Closing an energy window from both sides: 8 electrons in 8 orbitals of the molecule BH₄NO (SMILES NBO) with its H4–N–B–O dihedral at 90°

The molecule BH₄NO (SMILES NBO), turned about its N–B bond so that the dihedral H4–N–B–O is 90° (from 0°). Bond lengths in Å: N–B 1.40; B–H6 1.17; O–H7 0.96. We keep 8 electrons in 8 localized RHF/6-31G orbitals, and freeze the other 16. Filled in the mean field: 1 = σ(O–H7), 2 = σ(N–B), 3 = sp(O), 4 = σ(B–H6). Empty: 5 = p(B), 6 = σ*(O–H7), 7 = σ*(N–B), 8 = σ*(B–H6).

H = Σ h_pq E_pq + ½ Σ (pq|rs)(E_pq E_rs − δ_qr E_ps), where E_pq = a_p†a_q + b_p†b_q, and a and b annihilate up and down electrons. Our bounds are for this finite model, defined by these rounded integrals, with h_pq = h_qp, (pq|rs) = (qp|rs) = (rs|pq) and all others zero. Repulsion integrals under 15 were replaced by their mean field. All energies are in millihartree.
h11 = −3919, h22 = −3298, h33 = −3684, h44 = −2853, h55 = −2730, h66 = −2619, h77 = −2225, h88 = −2116, h12 = −22, h13 = −229, h14 = 23, h16 = −467, h17 = −77, h18 = −74, h23 = 52, h24 = −78, h27 = 133, h28 = −12, h34 = −32, h36 = −31, h37 = 92, h38 = 91, h46 = 6, h47 = 35, h48 = −240, h67 = 42, h68 = −41, h78 = −61
(11|11) = 829, (11|22) = 255, (11|33) = 608, (11|44) = 230, (11|55) = 335, (11|66) = 711, (11|77) = 278, (11|88) = 256, (22|22) = 769, (22|33) = 243, (22|44) = 338, (22|55) = 413, (22|66) = 239, (22|77) = 634, (22|88) = 377, (33|33) = 863, (33|44) = 258, (33|55) = 356, (33|66) = 538, (33|77) = 281, (33|88) = 279, (44|44) = 639, (44|55) = 406, (44|66) = 215, (44|77) = 376, (44|88) = 595, (55|55) = 474, (55|66) = 302, (55|77) = 431, (55|88) = 420, (66|66) = 685, (66|77) = 258, (66|88) = 237, (77|77) = 581, (77|88) = 408, (88|88) = 599
(13|13) = 42, (16|16) = 184, (25|25) = 19, (27|27) = 138, (36|36) = 34, (45|45) = 36, (47|47) = 22, (48|48) = 139, (57|57) = 35, (58|58) = 29, (78|78) = 26
(11|13) = 27, (11|16) = 89, (11|17) = 42, (11|18) = 48, (11|27) = −28, (11|28) = −16, (11|36) = 42, (11|37) = −38, (11|38) = −20, (11|46) = −17, (11|48) = 36, (11|68) = 28, (11|78) = 36, (22|27) = 102, (22|37) = 30, (22|47) = −36, (22|48) = 70, (33|13) = 41, (33|16) = 172, (33|17) = 18, (33|18) = 29, (33|27) = −33, (33|37) = −75, (33|38) = −52, (33|47) = 18, (33|48) = 35, (33|68) = 28, (33|78) = 38, (44|16) = 31, (44|18) = −16, (44|27) = −57, (44|28) = 22, (44|36) = −16, (44|46) = 27, (44|48) = −44, (44|68) = −23, (44|78) = −19, (55|16) = 57, (55|27) = −55, (55|48) = 76, (66|16) = 16, (66|17) = 34, (66|18) = 38, (66|27) = −22, (66|36) = 36, (66|37) = −33, (66|38) = −18, (66|46) = −19, (66|48) = 30, (66|68) = 22, (66|78) = 30, (77|16) = 28, (77|27) = 50, (77|37) = 21, (77|47) = −22, (77|48) = 75, (88|16) = 36, (88|27) = −55, (88|28) = 15, (88|36) = −16, (88|46) = 24, (88|48) = −40, (88|68) = −21
(13|16) = 20, (13|36) = 30, (16|37) = −21, (16|68) = 17, (25|57) = −23, (27|48) = −19, (45|57) = −19, (45|58) = 29, (47|78) = 16, (57|58) = −16

We want a narrow window on the energy E of the lowest singlet. Is the lower bound or the trial state more at fault? The variational 2-RDM (two-electron reduced density matrix) lower bound, or bootstrap, is a semidefinite program. Its unknowns are the one- and two-body moments (expectation values), and it minimizes ⟨H⟩ under conditions that the true state meets. The moments that it finds, the minimizer, need not be those of any state. They can be taken real, and averaged over spin rotations and the changes of orbitals' signs that leave H unchanged. We start with the sum rules ⟨N⟩ = 8, ⟨E_pq N⟩ = 8⟨E_pq⟩ and ⟨S²⟩ = 0, and with ⟨O†O⟩ ≥ 0 for every O that removes two electrons (the P condition), adds two (Q) or moves one (G). At each step we try further conditions, going on to larger ones, up to a limit, if none gains much. We shortlist them by their results, and from that list keep the cheapest that gains at least half as much as the best. We then try some larger trial states, and take the smallest that would gain more than that condition did. As if full CI were out of reach, we allow at most 1499 coefficients.

For orbital 1, say, α1 = a1†a1, β1 = b1†b1, α1′ = 1 − α1, n1 = E11, m1 = 2 − n1, S1 is its spin, and z1, s1 and d1 project on zero, single and double occupation. A configuration lists the number of electrons in each orbital. The upper bound comes from a cheap configuration-interaction (CI) trial state, here CI in the configurations 22220000, 02220200, 22200002, 20220020, 22202000, 12120110 and 21210011, at −16800.895. Its main configurations, with their weights rounded down, are 22220000 98.2%, 02220200 0.74%, 22200002 0.56%, 20220020 0.33%, 22202000 0.07%, 12120110 0.02%. We start from the minimizer's likeliest configuration, and add others, now and later, in order of their gains in perturbation theory. Numbers are computed in floating point unless they are called proved. Proved bounds are rounded outwards. Unproved energies and gains can be off by 1 in their last digit, as we round them so that they add up. Working uses the printed numbers, an expectation value given without working uses the unrounded moments, and a 0 may be a small number rounded.

Step 1. P, Q and G give −16804.672, which leaves a gap of 3.777. We show a few of the moments, rounded, in units of 10⁻⁵. We mostly pick ones that differ a lot from the trial state's, or that a test below depends on.
moment | meaning | trial state | minimizer
m1m4 | holes in σ(O–H7) times holes in σ(B–H6) | 0 | 1371
m1n6 | holes in σ(O–H7) times electrons in σ*(O–H7) | 3006 | 3470
m3n6 | holes in sp(O) times electrons in σ*(O–H7) | 26 | 345
m4n6 | holes in σ(B–H6) times electrons in σ*(O–H7) | 0 | 1597
n6n8 | electrons in σ*(O–H7) times electrons in σ*(B–H6) | 0 | 1305
E61² | a pair from σ(O–H7) to σ*(O–H7) | −17110 | −18099
E63² | a pair from sp(O) to σ*(O–H7) | 0 | −4488
Against the trial state, the minimizer changes the terms of H that move no electrons by +6.80. Among the others, it saves most on moving a pair from σ(O–H7) to σ*(O–H7) (−1.82), then a pair from sp(O) to σ*(O–H7) (−1.53), then a pair from σ(N–B) to σ*(N–B) (−1.09).
With K = n5 + n6 + n7 + n8 electrons excited, ⟨K(K − 1)⟩/⟨K⟩ would be 1 for double excitations alone. It is 1.00 in the trial state and 2.77 in the minimizer, whose excitations come in larger bunches.

Erdahl's T1 condition is ⟨O†O + OO†⟩ ≥ 0 for any sum O of products of three annihilators. The three-body terms cancel. T2 is like T1, but for products of a creator followed by two annihilators. The negative eigenvalues of the whole T1 matrix, over spin orbitals, add up to −7039 in those units, with most weight on products of the orbitals 468 (10%), 127 (9%), 267 (6%) and 278 (5%). Those of T2 add up to −36802, led by 4†28 (4%), 6†16 (2%), 8†47 (2%) and 8†48 (2%).

To find the numbered tests, we scan thousands of simple inequalities at the minimizer, and pick a few that it breaks, favouring short ones with a large estimated gain.

(1) An odd number of electrons in σ(O–H7), sp(O) and σ*(O–H7) leaves a net spin. With Y = m1 + m3 − n6 − 1 and T = S1 + S3 + S6 + 2 S7, Y + 2Tz is odd, so its square is at least 1, and averaging over rotations gives 3Y² + 4T² ≥ 3.
⟨Y²⟩ = ⟨1 − m1 − m3 + 3 n6 + 2 z1 + 2 z3 + 2 d6 + 2 m1m3 − 2 m1n6 − 2 m3n6⟩ = 100000 − 1771 − 225 + 3(1874) + 2(829) + 2(55) + 2(905) + 2(132) − 2(3470) − 2(345) = 99838
⟨T²⟩ = ⟨¾ s1 + ¾ s3 + ¾ s6 + 3 s7 + 2 S1·S3 + 2 S1·S6 + 4 S1·S7 + 2 S3·S6 + 4 S3·S7 + 4 S6·S7⟩ = ¾(114) + ¾(115) + ¾(64) + 3(19) + 2(−20) + 2(−50) + 4(0) + 2(−3) + 4(−24) + 4(0) ≈ 35
⟨3Y² + 4T² − 3⟩ = 3(99838) + 4(35) − 300000 = −346, which is impossible. The trial state gives 244. Mixing in 346/590 ≈ 59% of the trial state would repair it, so alone it can close at most that much of the gap.

(2) X = m1 + m3 − n6, or 4 less the electrons in σ(O–H7), sp(O) and σ*(O–H7), takes integer values, so X² ≥ X.
⟨X⟩ = ⟨m1 + m3 − n6⟩ = 1771 + 225 − 1874 = 122
⟨X²⟩ = ⟨m1 + m3 + n6 + 2 z1 + 2 z3 + 2 d6 + 2 m1m3 − 2 m1n6 − 2 m3n6⟩ = 1771 + 225 + 1874 + 2(829) + 2(55) + 2(905) + 2(132) − 2(3470) − 2(345) = 82
⟨½X(X − 1)⟩ = ½(82) − ½(122) = −20, which is impossible. The trial state gives 0.

T2′ extends T2 by letting each of its two squares add its own single annihilators, on any of the same orbitals, to O. Braces limit O to some orbitals. Three sets in braces give the orbitals for each of O's three factors. Doublet or quartet limits O to that spin. We can ask that a few orbitals have a positive reduced density matrix, with only the electron numbers and spins that the other orbitals can complete. Its higher moments are new unknowns, shared with any other condition on those orbitals.
A condition's cost is its number of Lagrange multipliers: one for an equation or inequality, and r(r + 1)/2 for each spin block with r rows, which makes 6304 for P, Q and G. Its least eigenvalue is that of its matrix at the current minimizer, in the moments' units, with a row for each distinct product of operators. Its gain is the rise in the bound when we add it and solve again. A density matrix has a row for each allowed state. Higher moments are chosen to make the least eigenvalue as large as possible, even where kept conditions share them.
To search for good orbitals for a type of condition, we estimate the gains of many choices, solve with up to three of the most promising, and list the best. Other candidates may just take the orbitals of a numbered test. In all we solve with 11 conditions, and list 7.
condition | cost | least eigenvalue | gain
(1) alone | 1 | – | 0.023
(2) alone | 1 | – | 0.020
density matrix of {1,3,6} | 105 | −1.4 | 0.060
quartet T2 on {2,4,7,8} | 300 | −212 | 0.547
quartet T1 on {1,2,3,4,6,7,8} | 630 | −116 | 0.413
T1 on {2,7}{4,7,8}{1,2,4,6,8} | 925 | −152 | 0.544
T2′ on {2,4,8}†{2,4}{2,7,8} | 981 | −249 | 0.574
We keep quartet T2 on {2,4,7,8}, and the gap falls to 3.230.

We can also lower the upper bound. The trial state has 9 coefficients, one for each spin-adapted configuration, and we try some with more.
trial state | coefficients | fall in energy
the same CI with 22020200 and 12120200 added | 11 | 0.882
the same CI with 22020200, 12120200, 02200202, 20222000, 22200020, 00220220, 20200022 and 12220100 added | 17 | 1.607
CI with no singly occupied orbital (DOCI) | 70 | 0.122
CI with a fixed number of electrons in each group of orbitals (2 in {1,6}, 2 in {2,7}, 2 in {3,5}, 2 in {4,8}) | 150 | −1.095
We move to the same CI with 22020200 and 12120200 added, at −16801.777, and the gap falls to 2.348.

Step 2.
moment | meaning | trial state | minimizer
m1m4 | holes in σ(O–H7) times holes in σ(B–H6) | 0 | 1416
m2n7 | holes in σ(N–B) times electrons in σ*(N–B) | 1366 | 1551
m4n6 | holes in σ(B–H6) times electrons in σ*(O–H7) | 0 | 1559
E61² | a pair from σ(O–H7) to σ*(O–H7) | −17404 | −18015
E82m1 | an electron from σ(N–B) to σ*(B–H6), times holes in σ(O–H7) | 0 | −605
⟨K(K − 1)⟩/⟨K⟩ is 2.38, against 1.00 in the trial state.

The negative eigenvalues of T1 add up to −4876, led by 468 (11%), 127 (9%), 267 (7%) and 135 (6%). Those of T2 add up to −25311, led by 6†15 (3%), 6†16 (3%), 2†37 (2%) and 1†48 (2%).

(3) This tests the amplitude for moving an electron from σ(N–B) to σ*(B–H6) with the T2 operators u = b2†a1a2, v = b8†a1a8 and w = b2†a1a8, writing (u,v) for ⟨u†v + vu†⟩.
(u,u) = ⟨α1α2β2′ + α1′α2′β2⟩ = ⟨½ m2 − z2 + ⅔ S1·S2⟩ = ½(810) − 390 + ⅔(7) ≈ 19.7
(v,v) = ⟨α1α8β8′ + α1′α8′β8⟩ = ⟨½ n8 − d8 + ⅔ S1·S8⟩ = ½(1291) − 619 + ⅔(−21) = 12.5
(w,w) = ⟨α1β2′α8 + α1′β2α8′⟩ = ⟨½ m1 − ¼ m1m2 − ¼ m1n8 + ¼ m2n8 + ⅓ S1·S2 + ⅓ S1·S8 + ⅓ S2·S8⟩ = ½(1755) − ¼(498) − ¼(1096) + ¼(356) + ⅓(7) + ⅓(−21) + ⅓(0) ≈ 563
(u,v) = ⟨−a2†b8†b2a8⟩ = ⟨⅔ S2·S8⟩ = ⅔(0) = 0
(u,w) = ⟨−a8†a2α1′ + a8†a2β2′⟩ = ⟨½ E82m2 − ⅙ E82m1 − ⅙ E81E12⟩ = ½(4) − ⅙(−605) − ⅙(−381) ≈ 166
(v,w) = ⟨b8†b2α1′ − b8†b2α8⟩ = ⟨−½ E82n8 + ⅓ E82m1 − ⅙ E81E12⟩ = −½(5) + ⅓(−605) − ⅙(−381) ≈ −141
For O = 2u − 2v − w, (O,O) = 4(19.7) + 4(12.5) + 563 − 8(0) − 4(166) + 4(−141) ≈ −536, which is impossible. The trial state gives 882.

(4) This tests the amplitude for moving a pair from p(B) to σ*(N–B) with the T1 operators u = a2a7b7 and v = a2a5b5.
(u,u) = ⟨α2α7β7 + α2′α7′β7′⟩ = ⟨½ m2 + d7 − ½ m2n7⟩ = ½(810) + 382 − ½(1551) = 11.5
(v,v) = ⟨α2α5β5 + α2′α5′β5′⟩ = ⟨½ m2 + d5 − ½ m2n5⟩ = ½(810) + 155 − ½(302) = 409
(u,v) = ⟨a7†b7†b5a5⟩ = ⟨½ E75²⟩ = ½(216) = 108
For O = 4u − v, (O,O) = 16(11.5) + 409 − 8(108) = −271, which is impossible. The trial state gives 425.

We solve with 20 conditions, and list 9. From a long list like this one we also drop some at random, but never the best of all.
condition | cost | least eigenvalue | gain
(3) with any coefficients | 6 | −60 | 0.030
T2 on {2,8}†{1}{2,8} | 46 | −60 | 0.044
quartet T2 on {1,3,6,7} | 300 | −44 | 0.144
(4) for every choice of orbitals | 336 | – | 0.054
T2′ on {2,4,8}†{2,4}{2,7,8} | 981 | −16 | 0.067
T1 on {2,4,5,6,7,8} | 2695 | −123 | 0.365
T2′ on {2,4,7,8} | 2928 | −68 | 0.219
doublet T2 on {1,2,4,6,8}†{7,8}{1,2,4,6} | 3240 | −95 | 0.166
T2 on {1,2,4,7,8}†{2,7}{1,2,4,8} | 3480 | −105 | 0.193
The last addition has cut the gain of T2′ on {2,4,8}†{2,4}{2,7,8} from 0.574 to 0.067. We keep T1 on {2,4,5,6,7,8}, and the gap falls to 1.983.

trial state | coefficients | fall in energy
the same CI with 02200202 and 20222000 added | 13 | 0.329
the same CI with 02200202, 20222000, 22200020 and 00220220 added | 15 | 0.594
the same CI with 02200202, 20222000, 22200020, 00220220, 20200022, 12220100, 22200011 and 21210002 added | 19 | 0.794
CISDTQ (up to four electrons moved from 22220000) | 1195 | 1.064
We move to the same CI with 02200202, 20222000, 22200020 and 00220220 added, at −16802.371, and the gap falls to 1.389.

Step 3.
moment | meaning | trial state | minimizer
m1m4 | holes in σ(O–H7) times holes in σ(B–H6) | 18 | 1239
m1n6 | holes in σ(O–H7) times electrons in σ*(O–H7) | 3242 | 3406
m4n6 | holes in σ(B–H6) times electrons in σ*(O–H7) | 18 | 1358
E82n6 | an electron from σ(N–B) to σ*(B–H6), times electrons in σ*(O–H7) | 0 | −544
E61E73 | electrons from σ(O–H7) to σ*(O–H7) and from sp(O) to σ*(N–B) | 3123 | 4915
Against the trial state, the minimizer changes the terms of H that move no electrons by +3.10. Among the others, it saves most on moving two electrons from σ(O–H7) and sp(O) to σ*(O–H7) and σ*(N–B) (−0.75), then a pair from σ(N–B) to σ*(N–B) (−0.70), then a pair from σ(B–H6) to σ*(B–H6) (−0.61).
⟨K(K − 1)⟩/⟨K⟩ is 2.15, against 1.02 in the trial state.

The negative eigenvalues of T1 add up to −3075, led by 127 (14%), 357 (7%), 126 (6%) and 267 (6%). Those of T2 add up to −17216, led by 6†16 (4%), 2†37 (3%), 1†16 (3%) and 8†18 (2%).

(5) This tests the amplitude for moving an electron from σ(N–B) to σ*(B–H6) with the T2 operators u = b2†a2b6, v = b8†b6a8 and w = b8†a2b6.
(u,u) = ⟨α2β2′β6 + α2′β2β6′⟩ = ⟨½ m2 − z2 − ⅔ S2·S6⟩ = ½(793) − 384 − ⅔(−3) = 14.5
(v,v) = ⟨β6α8β8′ + β6′α8′β8⟩ = ⟨½ n8 − d8 − ⅔ S6·S8⟩ = ½(1251) − 610 − ⅔(9) = 9.5
(w,w) = ⟨α2β6β8′ + α2′β6′β8⟩ = ⟨½ n6 − ¼ m2n6 + ¼ m2n8 − ¼ n6n8 − ⅓ S2·S6 + ⅓ S2·S8 − ⅓ S6·S8⟩ = ½(1849) − ¼(627) + ¼(265) − ¼(1149) − ⅓(−3) + ⅓(−2) − ⅓(9) ≈ 544
(u,v) = ⟨a2†b8†b2a8⟩ = ⟨−⅔ S2·S8⟩ = −⅔(−2) ≈ 1.3
(u,w) = ⟨b8†b2α2′ − b8†b2β6⟩ = ⟨½ E82m2 − ⅙ E82n6 + ⅙ E62E86⟩ = ½(1) − ⅙(−544) + ⅙(275) = 137
(v,w) = ⟨−a8†a2β6 + a8†a2β8⟩ = ⟨½ E82n8 − ⅓ E82n6 − ⅙ E62E86⟩ = ½(1) − ⅓(−544) − ⅙(275) = 136
For O = 3u + 3v − w, (O,O) = 9(14.5) + 9(9.5) + 544 + 18(1.3) − 6(137) − 6(136) ≈ −855, which is impossible. The trial state gives 1041.

(6) An odd number of electrons in σ(O–H7), sp(O) and σ*(O–H7) leaves a net spin. With Y = m1 + m3 − n6 − 1 and T = S1 + S3 + S6, Y + 2Tz is odd, so 3Y² + 4T² ≥ 3.
⟨Y²⟩ = ⟨1 − m1 − m3 + 3 n6 + 2 z1 + 2 z3 + 2 d6 + 2 m1m3 − 2 m1n6 − 2 m3n6⟩ = 100000 − 1736 − 200 + 3(1849) + 2(818) + 2(51) + 2(892) + 2(107) − 2(3406) − 2(319) = 99897
⟨T²⟩ = ⟨¾ s1 + ¾ s3 + ¾ s6 + 2 S1·S3 + 2 S1·S6 + 2 S3·S6⟩ = ¾(99) + ¾(98) + ¾(65) + 2(−22) + 2(−44) + 2(−4) = 56.5
⟨3Y² + 4T² − 3⟩ = 3(99897) + 4(56.5) − 300000 = −83, which is impossible. The trial state gives 0.

Three-positivity is ⟨O†O⟩ ≥ 0 for every O with terms of degree one and three, with the three-body moments as new unknowns.
We solve with 18 conditions, and list 9.
condition | cost | least eigenvalue | gain
(6) alone | 1 | – | 0.004
T2 on {2,8}†{6}{2,8} | 46 | −52 | 0.037
density matrix of {1,3,6} | 105 | −0.62 | 0.020
quartet T1 | 1596 | −69 | 0.153
T2′ on {2,4,7,8} | 2928 | −37 | 0.075
T1 on {1,3,5,6}{2,3,6,7}{1,2,5,7,8} | 4839 | −63 | 0.220
three-positivity on {2,3,4,7} | 5732 | −122 | 0.236
T1 on {1,2,3,4,6,7,8} | 6958 | −120 | 0.309
T2 on {2,3,6,7,8}†{2,7,8}{2,3,4,6,7} | 10345 | −139 | 0.253
We keep T1 on {1,3,5,6}{2,3,6,7}{1,2,5,7,8}, and the gap falls to 1.169.

trial state | coefficients | fall in energy
the same CI with 20200022, 12220100, 22200011 and 21210002 added | 19 | 0.200
multireference CISD (up to two electrons moved from 22220000, 02220200 or 22200002) | 366 | 0.427
CISDT (up to three electrons moved from 22220000) | 569 | −0.002
CI with at most two singly occupied orbitals | 630 | −0.588
We move to multireference CISD (up to two electrons moved from 22220000, 02220200 or 22200002), at −16802.798, and the gap falls to 0.742.

Step 4.
moment | meaning | trial state | minimizer
d7 | σ*(N–B) doubly occupied | 360 | 373
m1m4 | holes in σ(O–H7) times holes in σ(B–H6) | 24 | 975
m4n6 | holes in σ(B–H6) times electrons in σ*(O–H7) | 28 | 1100
E74m3 | an electron from σ(B–H6) to σ*(N–B), times holes in sp(O) | 0 | 80
E61E73 | electrons from σ(O–H7) to σ*(O–H7) and from sp(O) to σ*(N–B) | 3208 | 4183
⟨K(K − 1)⟩/⟨K⟩ is 1.93, against 1.02 in the trial state.

The negative eigenvalues of T1 add up to −1654, led by 468 (13%), 127 (13%), 458 (8%) and 146 (7%). Those of T2 add up to −10096, led by 6†15 (5%), 6†16 (4%), 1†48 (4%) and 1†16 (3%).

(7) This tests the amplitude for moving an electron from σ(B–H6) to σ*(N–B) with the T2 operators u = b7†a3a7, v = b2†a2a3 and w = b4†a3a7.
(u,u) = ⟨α3α7β7′ + α3′α7′β7⟩ = ⟨½ n7 − d7 + ⅔ S3·S7⟩ = ½(780) − 373 + ⅔(−21) = 3
(v,v) = ⟨α2β2′α3 + α2′β2α3′⟩ = ⟨½ m2 − z2 + ⅔ S2·S3⟩ = ½(794) − 382 + ⅔(6) = 19
(w,w) = ⟨α3β4′α7 + α3′β4α7′⟩ = ⟨½ m3 − ¼ m3m4 − ¼ m3n7 + ¼ m4n7 + ⅓ S3·S4 + ⅓ S3·S7 + ⅓ S4·S7⟩ = ½(168) − ¼(155) − ¼(128) + ¼(291) + ⅓(−6) + ⅓(−21) + ⅓(−1) ≈ 77
(u,v) = ⟨a2†b7†b2a7⟩ = ⟨−⅔ S2·S7⟩ = −⅔(−14) ≈ 9.3
(u,w) = ⟨b7†b4α3′ − b7†b4α7⟩ = ⟨−½ E74n7 + ⅓ E74m3 − ⅙ E73E34⟩ = −½(−2) + ⅓(80) − ⅙(13) = 25.5
(v,w) = ⟨a7†b2†b4a2⟩ = ⟨−⅙ E74m2 + ⅓ E72E24⟩ = −⅙(−26) + ⅓(−11) ≈ 0.7
For O = 5u − 2v − w, (O,O) = 25(3) + 4(19) + 77 − 20(9.3) − 10(25.5) + 4(0.7) ≈ −210, which is impossible. The trial state gives 204.

We solve with 8 conditions, and list 7.
condition | cost | least eigenvalue | gain
(7) with any coefficients | 6 | −8.4 | 0.014
T1 on {2,4,8}{6,7,8}{1,3,4,7} | 2155 | −80 | 0.029
T2 on {2,3,4,7} | 2380 | −27 | 0.041
T1 on {1,2,3,4,6,7,8} | 6958 | −95 | 0.091
T2′ on {1,2,3,4,5,6}†{1,6}{3,5,6,7,8} | 10000 | −226 | 0.207
quartet T2 on {1,2,3,5,6,7,8} | 10878 | −63 | 0.226
doublet T2 on {1,2,5,6,8}†{1,2,6,8}{1,2,5,6,7} | 12090 | −213 | 0.066
We keep T2′ on {1,2,3,4,5,6}†{1,6}{3,5,6,7,8}, and the gap falls to 0.535.

trial state | coefficients | fall in energy
the same CI with 20202020, 10220120 and 20020220 added | 369 | 0.025
the same CI with 20202020, 10220120, 20020220, 10120220, 20212010, 12202100, 00200222 and 12020120 added | 374 | 0.035
CISDTQ (up to four electrons moved from 22220000) | 1195 | 0.043
The condition gained more, so the trial state stays.

Step 5.
moment | meaning | trial state | minimizer
d7 | σ*(N–B) doubly occupied | 360 | 372
z2 | σ(N–B) empty | 361 | 375
m4n6 | holes in σ(B–H6) times electrons in σ*(O–H7) | 28 | 908
n6n8 | electrons in σ*(O–H7) times electrons in σ*(B–H6) | 23 | 891
E61E73 | electrons from σ(O–H7) to σ*(O–H7) and from sp(O) to σ*(N–B) | 3208 | 4001
Against the trial state, the minimizer changes the terms of H that move no electrons by +1.10. Among the others, it saves most on moving two electrons from σ(O–H7) and sp(O) to σ*(O–H7) and σ*(N–B) (−0.33), then a pair from σ(N–B) to σ*(N–B) (−0.24), then a pair from σ(B–H6) to p(B) (−0.14).
⟨K(K − 1)⟩/⟨K⟩ is 1.75, against 1.02 in the trial state.

The negative eigenvalues of T1 add up to −1291, led by 127 (17%), 458 (12%), 278 (9%) and 126 (8%). Those of T2 add up to −6723, led by 6†16 (4%), 8†48 (4%), 2†48 (3%) and 4†48 (3%).

(8) This tests the spins and occupations of σ(N–B), sp(O) and σ*(N–B) with the T2 operators u = b7†a3a7 and v = b2†a2a3.
(u,u) = ⟨α3α7β7′ + α3′α7′β7⟩ = ⟨½ n7 − d7 + ⅔ S3·S7⟩ = 2.7
(v,v) = ⟨α2β2′α3 + α2′β2α3′⟩ = ⟨½ m2 − z2 + ⅔ S2·S3⟩ = 20.5
(u,v) = ⟨a2†b7†b2a7⟩ = ⟨−⅔ S2·S7⟩ = 10.1
For O = 2u − v, (O,O) = 4(2.7) + 20.5 − 4(10.1) = −9.1, which is impossible. The trial state gives 19.1. So alone it can close at most 9.1/28.2 ≈ 32% of the gap.

We solve with 8 conditions, and list 7.
condition | cost | least eigenvalue | gain
(8) alone | 1 | – | 0.002
(8) with any coefficients | 3 | −1.8 | 0.002
T1 on {2,7}{1,2,3}{6,7,8} | 543 | −31 | 0.011
quartet T1 | 1596 | −57 | 0.028
T2′ on {1,2,3,4,7}†{2,6,7}{3,6,7} | 3868 | −40 | 0.077
quartet T2 on {1,2,3,5,6,7,8} | 10878 | −36 | 0.139
quartet T2 on {1,3,4,5,6,7,8} | 10878 | −32 | 0.151
We keep T2′ on {1,2,3,4,7}†{2,6,7}{3,6,7}, and the gap falls to 0.458.

trial state | coefficients | fall in energy
the same CI with 20202020, 10220120 and 20020220 added | 369 | 0.025
the same CI with 20202020, 10220120, 20020220, 10120220, 20212010, 12202100, 00200222 and 12020120 added | 374 | 0.035
CISDTQ (up to four electrons moved from 22220000) | 1195 | 0.043
The condition gained more, so the trial state stays.

We stop here, at our limit of five steps.

These five additions cost 21702. Leaving out each addition in turn would lose 0.031, 0.233, 0.021, 0.208 and 0.077. For comparison, with the last trial state, P, Q and G would leave 0.643 with all of T1 at a cost of 15792, or 0.052 with all of T2′ at a cost of 164856.

For the conditions that we kept, the Lagrange multipliers write H as a constant plus terms with nonnegative expectation values (a sum-of-squares certificate, too long to print). Rounding them and the trial state, checking in exact arithmetic and rounding the result outwards proves −16803.256 ≤ E ≤ −16802.797.
Evaluating the certificate in the trial state shows where the remaining gap is, rounded so as to add up: 0.021 in P, 0.020 in Q, 0.120 in G, 0.017 in quartet T2 on {2,4,7,8}, 0.087 in T1 on {2,4,5,6,7,8}, 0.036 in T1 on {1,3,5,6}{2,3,6,7}{1,2,5,7,8}, 0.091 in T2′ on {1,2,3,4,5,6}†{1,6}{3,5,6,7,8} and 0.066 in T2′ on {1,2,3,4,7}†{2,6,7}{3,6,7}. Full CI, which is affordable here, gives −16802.843, so 0.045 of the gap is the trial state's own error.